Anticommutation bounds for the Kitaev model on a 7-site fragment of the face-centred cubic lattice

With Pauli matrices X, Y, Z on 7 sites, H is the sum of
XᵢXⱼ on i–j = 2–3, 4–6, 5–7
2YᵢYⱼ on i–j = 1–3, 2–4, 5–6
ZᵢZⱼ on i–j = 1–2, 3–4, 6–7
Bound its lowest eigenvalue E₀.

Bounds are rounded outwards (lower ones down, upper ones up). Percentages come from the printed bounds.

The 9 terms alone give E₀ ≥ −6×1 − 3×2 = −12. If strings P anticommute in pairs, (Σ cP)² = Σ c². Split H into such groups, and add up their minima:
  X₂X₃ + 2Y₁Y₃ + Z₁Z₂ ≥ −√6
  X₄X₆ + 2Y₂Y₄ + Z₃Z₄ ≥ −√6
  X₅X₇ + 2Y₅Y₆ + Z₆Z₇ ≥ −√6
So E₀ ≥ −3×√6 ≥ −7.349.

From above, take a stabilizer state with Y₁Y₃ = Y₂Y₄ = Y₅Y₆ = −1. The other 6 terms average 0, as each anticommutes with one of these (X₂X₃ with Y₁Y₃, X₄X₆ with Y₂Y₄, X₅X₇ with Y₅Y₆, Z₁Z₂ with Y₁Y₃, Z₃Z₄ with Y₁Y₃, Z₆Z₇ with Y₅Y₆). So E₀ ≤ −3×2 = −6.

Diagonalization certifies −7.16097 ≤ E₀ ≤ −7.16096. Relative to that upper bound, the groups are 2.6% off and the stabilizer state 16%. A moment bound minimizes ⟨H⟩ requiring only ⟨O†O⟩ ≥ 0, for O in the span of 1 and:
  the 21 single Paulis (11 moments after symmetry): no gain over −12
  the 9 terms, knowing only which anticommute (Lovász): E₀ ≥ −7.349, 2.6% off
  the terms, with their true products (30 moments): E₀ ≥ −7.349, 2.6% off
  + all strings on a site or bond (73 moments): E₀ ≥ −7.274, 1.6% off
  + products of touching terms (105 moments): E₀ ≥ −7.1679, 0.097% off
  + products of any two terms (146 moments): E₀ ≥ −7.16097, <0.001% off

Uncertified means of each type of term:
term | Lovász | last relaxation | a ground state
XX | −0.408 | −0.305 | −0.305
YY | −0.816 | −0.833 | −0.833
ZZ | −0.408 | −0.416 | −0.416